Bounds on the magnetization curve of the spin-1/2 Heisenberg antiferromagnet on a 1/8-depleted simple cubic lattice, J = (1, 2/3, 1/2, 1)

Spins 1/2 sit on an infinite simple cubic lattice with 1/8 of its sites removed. Its 3D cell has seven sites (A1, A2, B, C1, C2, D1, D2), and C1(0,−1,0) is C1 shifted by (0,−1,0) cells. Each cell's 18 bonds form four symmetry classes:
class 1, J₁ = 1: A1–C1(0,−1,0), A1–C1(−1,−1,0), A1–C2, A1–C2(−1,0,0), A2–C1(0,0,1), A2–C1(−1,0,1), A2–C2, A2–C2(−1,0,0) (making sheets)
class 2, J₂ = 2/3: B–D1, B–D1(1,0,0), B–D2, B–D2(1,0,0) (making one-dimensional strands)
class 3, J₃ = 1/2: A1–D1, A1–D2(0,−1,0), A2–D1(0,0,1), A2–D2 (making chains)
class 4, J₄ = 1: B–C1, B–C2 (making three-site paths)
H = Σ J Sᵢ·Sⱼ − h Σ Sᶻᵢ counts each bond once, with ħ = 1. Bound the ground-state energy per site e at every h ≥ 0, and the field h* at which all spins become polarized.

Decimal bounds and ranges are rounded outwards (lower ends down, upper ends up). Gaps and the trial energy's size come from the rounded bounds.

Let c₁, c₂, c₃, c₄ be the mean of ⟨S·S⟩ over each class, and m that of ⟨Sᶻ⟩, which by site letter is m = (2/7)m(A) + (1/7)m(B) + (2/7)m(C) + (2/7)m(D). Then e = (8/7)c₁ + (8/21)c₂ + (2/7)c₃ + (2/7)c₄ − hm. A piece with total spin T has Tᶻ ≤ T, so any rising line under its levels, plotted against T, is an operator inequality in Tᶻ. Averaged over the piece's symmetry copies, it holds for these means in any state. S₁, S₂, … are a piece's spins as listed, and a sum of spins shares its letter with its quantum number.

The bond A1–C1(0,−1,0) has levels −3/4, 1/4 at T = 0, 1, so c₁ ≥ max[−3/4, m(A) + m(C) − 3/4].
The bond B–D1 likewise gives c₂ ≥ max[−3/4, m(B) + m(D) − 3/4].
The bond A1–D1 likewise gives c₃ ≥ max[−3/4, m(A) + m(D) − 3/4].
The bond B–C1 likewise gives c₄ ≥ max[−3/4, m(B) + m(C) − 3/4].
(a) On the five-arm star {C1, B, A1(0,1,0), A2(0,0,−1), A1(1,1,0), A2(1,0,−1)}, K = S₂+…+S₆ and T = S₁+K give S₁·K = (1/2)T(T+1) − (1/2)K(K+1) − 3/8. Its lowest level for each T is −3/4, −5/4, −7/4, 5/4 at T = 0, 1, 2, 3, and Tᶻ averages to 4m(A) + m(B) + m(C). So
  4c₁ + c₄ ≥ max[−7/4, 12m(A) + 3m(B) + 3m(C) − 31/4].
(b) On the four-arm star {B, D1, D2, D1(1,0,0), D2(1,0,0)}, K = S₂+S₃+S₄+S₅ and T = S₁+K give S₁·K = (1/2)T(T+1) − (1/2)K(K+1) − 3/8. Its lowest level for each T is −1, −3/2, 1 at T = 1/2, 3/2, 5/2, and Tᶻ averages to m(B) + 4m(D). So
  4c₂ ≥ max[−3/2, (5/2)m(B) + 10m(D) − 21/4].
(c) On the two-arm star {A1, D1, D2(0,−1,0)}, K = S₂+S₃ and T = S₁+K give S₁·K = (1/2)T(T+1) − (1/2)K(K+1) − 3/8. Its lowest level for each T is −1, 1/2 at T = 1/2, 3/2, and Tᶻ averages to m(A) + 2m(D). So
  2c₃ ≥ max[−1, (3/2)m(A) + 3m(D) − 7/4].
(d) On the square {A1, A2, C2, C2(−1,0,0)} (opposite corners first), K = S₁+S₂, L = S₃+S₄ and T = K+L give K·L = (1/2)T(T+1) − (1/2)L(L+1) − (1/2)K(K+1). Its lowest level for each T is −2, −1, 1 at T = 0, 1, 2, and Tᶻ averages to 2m(A) + 2m(C). So
  4c₁ ≥ max[−2, 2m(A) + 2m(C) − 2, 4m(A) + 4m(C) − 3].

Minimizing e under these, with c₁ ≤ 1/4, c₂ ≤ 1/4, c₃ ≤ 1/4, c₄ ≤ 1/4, |m(A)| ≤ 1/2, |m(B)| ≤ 1/2, |m(C)| ≤ 1/2 and |m(D)| ≤ 1/2, gives a broken line:
h | optimal c₁, c₂, c₃, c₄ | optimal m(A), m(B), m(C), m(D) | e ≥
0 to 9/4 | −3/8, −3/8, −1/2, −1/4 | −1/4, 0, 1/2, 3/8 | −11/14 − (5/28)h
9/4 to 3 | −7/24, −3/8, −1/8, −7/12 | 1/4, 0, 1/6, 3/8 | −19/28 − (19/84)h
3 to 35/9 | −1/4, −3/8, −1/8, −1/2 | 1/4, 0, 1/4, 3/8 | −17/28 − (1/4)h
35/9 to 371/90 | −1/4, 1/14, 1/7, −9/28 | 3/7, 5/14, 1/14, 13/28 | −13/42 − (16/49)h
371/90 to 99/20 | −1/4, 1/4, 7/40, −3/20 | 2/5, 1/2, 1/10, 1/2 | −11/60 − (5/14)h
above 99/20 | 1/4, 1/4, 1/4, 1/4 | 1/2, 1/2, 1/2, 1/2 | 11/21 − (1/2)h
As e is concave in h, and its slope is at least −1/2, only the corners need proof, each by a positive combination of the inequalities. For example:
  h = 0: e = (2/7)(4c₁ + c₄) + (8/21)c₂ + (2/7)c₃ ≥ −1/2 − 1/7 − 1/7 = −11/14
  h = 35/9: e = (32/63)(c₁ − m(A) − m(C)) + (16/189)(c₂ − m(B) − m(D)) + (2/7)(c₃ − m(A) − m(D)) + (2/7)(c₄ − m(B) − m(C)) + (1/27)(8c₂ − 5m(B) − 20m(D)) + (20/63)(2c₁ − m(A) − m(C)) ≥ −8/21 − 4/63 − 3/14 − 3/14 − 7/18 − 20/63 = −199/126
  h = 99/20: e = (11/420)(−m(B)) + (127/210)(−m(D)) + (39/35)(c₁ − m(A) − m(C)) + (8/21)(c₂ − m(B) − m(D)) + (39/140)(c₄ − m(B) − m(C)) + (1/140)(4c₁ + c₄ − 12m(A) − 3m(B) − 3m(C)) + (1/14)(4c₃ − 3m(A) − 6m(D)) ≥ −11/840 − 127/420 − 117/140 − 2/7 − 117/560 − 31/560 − 1/4 = −1639/840

Trial states give upper bounds. In the cone state the spins have azimuth 0° at A1, 0° at A2, 0° at B, 180° at C1, 180° at C2, 180° at D1, 180° at D2 in every cell, and one polar angle θ. So e ≤ −(11/21) sin²θ + (11/21) cos²θ − (1/2)h cos θ, which is least at cos θ = (21/88)h, up to 1.
State 1 has A1, A2 and B down and the rest up: c₁ = −1/4, c₂ = −1/4, c₃ = −1/4, c₄ = −1/4 and m = 1/14, so e ≤ −11/21 − (1/14)h.
State 2 has all spins up: c₁ = 1/4, c₂ = 1/4, c₃ = 1/4, c₄ = 1/4 and m = 1/2, so e ≤ 11/21 − (1/2)h.

The pieces are added one at a time below. Gaps are relative to 0.523, the size of the trial energy at h = 0. The last column is what the inequalities allow once e is at most the trial energy, before that is rounded.
h | e ≥ from bonds | with (a) | with (b) | with (c) | with (d) | e ≤ | gap | m over its saturated value
0 | −1.572 | −1.000 | −0.858 | −0.786 | −0.786 | −0.523 (state 1) | 50% | ≤ 0.55
1 | −1.643 | −1.129 | −1.029 | −0.989 | −0.965 | −0.595 (state 1) | 71% | ≤ 0.68
2 | −1.715 | −1.286 | −1.215 | −1.191 | −1.143 | −0.762 (cone) | 73% | ≤ 0.81
3 | −1.786 | −1.500 | −1.429 | −1.402 | −1.358 | −1.060 (cone) | 57% | 0.18 to 0.92
4 | −1.858 | −1.715 | −1.691 | −1.646 | −1.616 | −1.478 (cone) | 26% | 0.34 to 1.00

Above h = 99/20 the lower bound equals the polarized state's energy, so h* ≤ 99/20. The cone is lower than that state up to h = 88/21. Small tilts εu, with u = −4, −4, −2, 4, 4, 1, 1 on A1, A2, B, C1, C2, D1, D2, do better. As Σ(uᵢ − uⱼ)² is 512, 36, 100 and 72 by class, they change a cell's energy by ε²/2 times hΣSᵢuᵢ² − ΣJSᵢSⱼ(uᵢ − uⱼ)² = 35h − 329/2, which is negative for h < 47/10. So 4.700 ≤ h* ≤ 4.950.